Freezing one spin at a time: a lower bound for an acyclic C₁₃H₁₅ cation in the Hubbard model

The neutral parent is C₁₃H₁₅, with the SMILES [CH2]C=C(C=CC=CC=C)C(=C)C=C. Its 13 carbons, numbered in that order, have one π orbital each, and the 12 bonds are 1–2–…–9, 10–11, 12–13, 3–10 and 10–12. The Hamiltonian is H = −t Σ hᵢⱼ + U Σ nᵢ↑nᵢ↓, where hᵢⱼ = Σσ (c†ᵢσ cⱼσ + h.c.) hops along a bond. Here t = 1 and U = 2, so energies are in units of t.

We bound E₀, the lowest energy of this finite lattice model with 12 π electrons, from below using only 13×13 matrices.

Bounds are rounded outwards (lower ones down, upper ones up), unless marked “about”. Gaps and percentages come from the printed numbers.

The Hückel levels are ±2.160, ±1.779, ±1.414, ±1.169, ±0.718, ±0.537 and 0, so 12 free electrons close a shell below a gap of 0.537. Minimizing the one-body part and the interaction separately gives about −15.55. From above, the best determinant found, which breaks spin symmetry with |n↑ − n↓| up to 0.52, gives −10.029 and a matrix-product state of bond dimension 200 gives E₀ ≤ −11.023, a correlation energy of 0.994.

Every multiplet has a state with six electrons of each spin. Write H = H↑ + H↓, where H↑ has the up spins' one-body terms and half of the interaction. The down electrons don't move in H↑ (a Falicov–Kimball model), so its minimum is found by freezing them on six atoms, raising those by 1, and filling the lowest six levels. H↓ has the same minimum. There are 1,716 patterns, and all were bounded in interval arithmetic in 0.2 s. These are the lowest eight and the highest two. A bond is cut if just one of its ends holds a frozen electron.

frozen on | equivalent patterns | bonds cut | moving electrons there | energy ≥
{1, 3, 5, 7, 9, 11} | 1 | 10 | 1.47 | −5.8336
{1, 5, 7, 9, 11, 12} | 1 | 9 | 1.45 | −5.8089
{1, 3, 7, 9, 11, 12} | 1 | 10 | 1.46 | −5.8055
{1, 3, 5, 9, 11, 12} | 1 | 10 | 1.48 | −5.7924
{1, 3, 5, 7, 9, 13} | 1 | 10 | 1.49 | −5.7849
{3, 5, 7, 9, 11, 12} | 1 | 11 | 1.52 | −5.7718
{1, 3, 5, 7, 11, 12} | 1 | 11 | 1.54 | −5.7616
{1, 5, 7, 9, 11, 13} | 1 | 8 | 1.52 | −5.7592
{2, 6, 8, 10, 12, 13} | 1 | 8 | not unique | −5.2060
{1, 2, 10, 11, 12, 13} | 1 | 2 | 2.15 | −5.2025

With {1, 3, 5, 7, 9, 11} frozen, the filled levels are −1.833, −1.397, −1.150, −0.782, −0.430 and −0.241, and the next is 1.000. Before rounding, the filled levels add up to the table's first energy, so E₀ ≥ 2×(−5.8336) = −11.6672. That closes 86% of the distance from −15.55 to the upper bound and leaves 65% of the correlation energy.

Nothing yet makes the frozen and the moving electrons share one density, as the two spins do at Sᶻ = 0 in any multiplet. Adding Σ wᵢ(nᵢ↑ − nᵢ↓) to H↑ and subtracting it from H↓ leaves H unchanged, and keeps the halves mirror images. A moving electron now pays wᵢ and a frozen one −wᵢ. The table gives densities per spin and atom for the pattern above, each rounded on its own, and tuned values of w, with w₁ = 0.

atom | frozen | moving | trial state | w
1 | 1 | 0.22 | 0.45 | 0
2 | 0 | 0.69 | 0.48 | 0.07
3 | 1 | 0.29 | 0.42 | 0.05
4 | 0 | 0.72 | 0.47 | 0.07
5 | 1 | 0.28 | 0.43 | 0.05
6 | 0 | 0.71 | 0.47 | 0.07
7 | 1 | 0.26 | 0.44 | 0.02
8 | 0 | 0.69 | 0.48 | 0.08
9 | 1 | 0.21 | 0.46 | 0.01
10 | 0 | 0.65 | 0.48 | 0.08
11 | 1 | 0.20 | 0.45 | −0.01
12 | 0 | 0.48 | 0.50 | 0.08
13 | 0 | 0.60 | 0.49 | 0.05

lowest patterns now | bonds cut | filled levels' sum ≥ | Σw over the pattern | energy ≥
{4, 6, 7, 9, 10, 13} | 9 | −5.3587 | 0.3 | −5.6587
{2, 4, 7, 9, 10, 13} | 11 | −5.3585 | 0.3 | −5.6585
{2, 4, 6, 7, 9, 13} | 8 | −5.3668 | 0.29 | −5.6568
{3, 4, 6, 8, 11, 12} | 10 | −5.3165 | 0.34 | −5.6565
{2, 5, 7, 9, 10, 13} | 11 | −5.3755 | 0.28 | −5.6555
{4, 5, 7, 9, 10, 13} | 9 | −5.3754 | 0.28 | −5.6554

So E₀ ≥ 2×(−5.6587) = −11.3174, and the gap shrinks by 54%, to 30% of the correlation energy. For other U and electron numbers N the same steps give:

U | N | a lowest pattern at w = 0 | bonds cut | E₀ ≥ | with tuned w | E₀ ≤ (determinant)
−4 | 12 | {2, 4, 6, 8, 10, 13} | 12 | −32.115 | −31.821 | −29.603
0.5 | 12 | {1, 3, 5, 7, 9, 11} | 10 | −14.380 | −14.258 | −14.159
4 | 12 | {1, 5, 7, 9, 11, 12} | 9 | −9.379 | −8.917 | −6.460
8 | 12 | {1, 5, 7, 9, 11, 12} | 9 | −7.122 | −6.610 | −3.995
16 | 12 | {1, 5, 7, 9, 11, 13} | 8 | −5.481 | −5.026 | −2.852
2 | 10 | {1, 9, 11, 12, 13} | 4 | −12.154 | −11.764 | −10.693
2 | 14 | {2, 4, 6, 8, 10, 12, 13} | 10 | −9.668 | −9.318 | −8.029